Testing second-order perturbation theory for a sextic potential on the line

(a) A particle on the line has H = −d²/dx² + V with V = x⁶/8 − x⁴ + x² (ħ²/2m = 1). E₀ is its lowest energy. Let C be the energy through second order in P = x⁶/8 − x⁴. First order is too high and the second-order term is negative, which suggests E₀ ≥ C. Prove or refute this.
(b) E₀ is its lowest energy among odd states. The rest is as in (a).

Bounds are rounded outwards (lower ones down, upper ones up), and in the proof C is rounded towards E₀. Gaps and percentages come from the rounded numbers as printed.

(a) The ground state has no node, so work among even states. By symmetry all formulas are written for x > 0.

Without P the state is φ = e^(−x²/2), at energy 1. Averaging over the normalized φ², ⟨xⁿ⁺²⟩/⟨xⁿ⟩ = (n + 1)/2, so ⟨x²⟩ = 1/2, ⟨x⁴⟩ = 3/4, ⟨x⁶⟩ = 15/8, ⟨x⁸⟩ = 105/16, ⟨x¹⁰⟩ = 945/32 and ⟨x¹²⟩ = 10395/64. Then the first order is ⟨x⁶/8 − x⁴⟩ = 15/64 − 3/4 = −33/64. The correction gφ solves −g″ + 2xg′ = −x⁶/8 + x⁴ − 33/64, and matching powers gives g = −x⁶/96 + 11x⁴/128 + 33x²/128. The second order is
  ⟨g(P + 33/64)⟩ = ⟨−x¹²/768 + 65x¹⁰/3072 − 55x⁸/1024 − 539x⁶/2048 + 363x⁴/8192 + 1089x²/8192⟩ = −3465/16384 + 20475/32768 − 5775/16384 − 8085/16384 + 1089/32768 + 1089/16384 = −2727/8192
so C = 1 − 33/64 − 2727/8192 = 1241/8192 > 0.151.

The state ψ = e^(−ax²/2) has ⟨xⁿ⁺²⟩/⟨xⁿ⟩ = (n + 1)/(2a), and kinetic energy a/2. So ⟨H⟩ = a/2 + 15/(64a³) − 3/(4a²) + 1/(2a), which has a minimum near a = 0.537, and a = 1/2 gives E₀ ≤ 1/4 + 15/8 − 3 + 1 = 1/8 = 0.125. That is less than C, so the claim is false.

A valid lower bound. For real W(x), integrating ‖ψ′ + Wψ‖² by parts gives H = A†A + U, with A = d/dx + W and U = V + W′ − W² (W(0) = 0 leaves no boundary term). As A†A ≥ 0, E₀ ≥ inf U, and a number lies under U if the difference can be written with no negative term. With W = bx³ + ax, U = (1/8 − b²)x⁶ − (2ab + 1)x⁴ + (−a² + 3b + 1)x² + a, and inf U is largest near a = −1.32 and b = 0.336. For W = x³/3 − 4x/3,
  W′ = x² − 4/3 and W² = x⁶/9 − 8x⁴/9 + 16x²/9
  U = x⁶/72 − x⁴/9 + 2x²/9 − 4/3
  U + 4/3 = x⁶/72 − x⁴/9 + 2x²/9 = (1/72)x²(x² − 4)² ≥ 0
so E₀ ≥ −4/3 > −1.334.

So −1.334 ≤ E₀ ≤ 0.125, a gap of 45% of the zero-point energy (3.21). Numerically (uncertified) E₀ ≈ −1.2033. On the same scale the lower bound misses it by 4.1%, and the upper by 41%. C ≈ 0.1515 lies above the numerical E₀ by 42% of that scale.

(b) Writing ψ = xf(|x|) makes f a radial function in 3 dimensions, with ∇²f = f″ + 2f′/x and weight x². Below, x stands for |x|.

Without P the state is φ = e^(−x²/2), at energy 3. Averaging over the normalized φ², ⟨xⁿ⁺²⟩/⟨xⁿ⟩ = (n + 3)/2, so ⟨x²⟩ = 3/2, ⟨x⁴⟩ = 15/4, ⟨x⁶⟩ = 105/8, ⟨x⁸⟩ = 945/16, ⟨x¹⁰⟩ = 10395/32 and ⟨x¹²⟩ = 135135/64. Then the first order is ⟨x⁶/8 − x⁴⟩ = 105/64 − 15/4 = −135/64. The correction gφ solves −∇²g + 2xg′ = −x⁶/8 + x⁴ − 135/64, and matching powers gives g = −x⁶/96 + 9x⁴/128 + 45x²/128. The second order is
  ⟨g(P + 135/64)⟩ = ⟨−x¹²/768 + 59x¹⁰/3072 − 27x⁸/1024 − 765x⁶/2048 + 1215x⁴/8192 + 6075x²/8192⟩ = −45045/16384 + 204435/32768 − 25515/16384 − 80325/16384 + 18225/32768 + 18225/16384 = −10665/8192
so C = 3 − 135/64 − 10665/8192 = −3369/8192 > −0.412.

Take f = (1 + 6x²)φ with φ = e^(−9x²/16), so that f′/φ = 87x/8 − 27x³/4. Averaging over the normalized φ², ⟨xⁿ⁺²⟩/⟨xⁿ⟩ = 4(n + 3)/9, so ⟨x²⟩ = 4/3, ⟨x⁴⟩ = 80/27, ⟨x⁶⟩ = 2240/243, ⟨x⁸⟩ = 8960/243 and ⟨x¹⁰⟩ = 394240/2187. Then
  norm = ⟨36x⁴ + 12x² + 1⟩ = 320/3 + 16 + 1 = 371/3
  kinetic = ⟨729x⁶/16 − 2349x⁴/16 + 7569x²/64⟩ = 420 − 435 + 2523/16 = 2283/16
  potential = ⟨9x¹⁰/2 − 69x⁸/2 + 193x⁶/8 + 11x⁴ + x²⟩ = 197120/243 − 103040/81 + 54040/243 + 880/27 + 4/3 = −5524/27
and E₀ ≤ (2283/16 − 5524/27)/(371/3) < −0.500. That is less than C, so the claim is false.

A valid lower bound. For real W(x), integrating ‖f′ + Wf‖² by parts gives H = A†A + U, with A = d/dx + W and U = V + div W − W², where div W = W′ + 2W/x (it is enough to treat f that vanish near x = 0). With W = bx³ + ax, U = (1/8 − b²)x⁶ − (2ab + 1)x⁴ + (−a² + 5b + 1)x² + 3a, and inf U is largest near a = −0.626 and b = 0.230. For W = x³/4 − 2x/3,
  div W = 5x²/4 − 2 and W² = x⁶/16 − x⁴/3 + 4x²/9
  U = x⁶/16 − 2x⁴/3 + 65x²/36 − 2
  U + 2 = x⁶/16 − 2x⁴/3 + 65x²/36 = (1/16)x²(x² − 16/3)² + x²/36 ≥ 0
so E₀ ≥ −2.

So −2.000 ≤ E₀ ≤ −0.500, a gap of 45% of the height above the bottom of the well (3.30). Numerically (uncertified) E₀ ≈ −1.1204. On the same scale the lower bound misses it by 27%, and the upper by 19%. C ≈ −0.4113 lies above the numerical E₀ by 21% of that scale.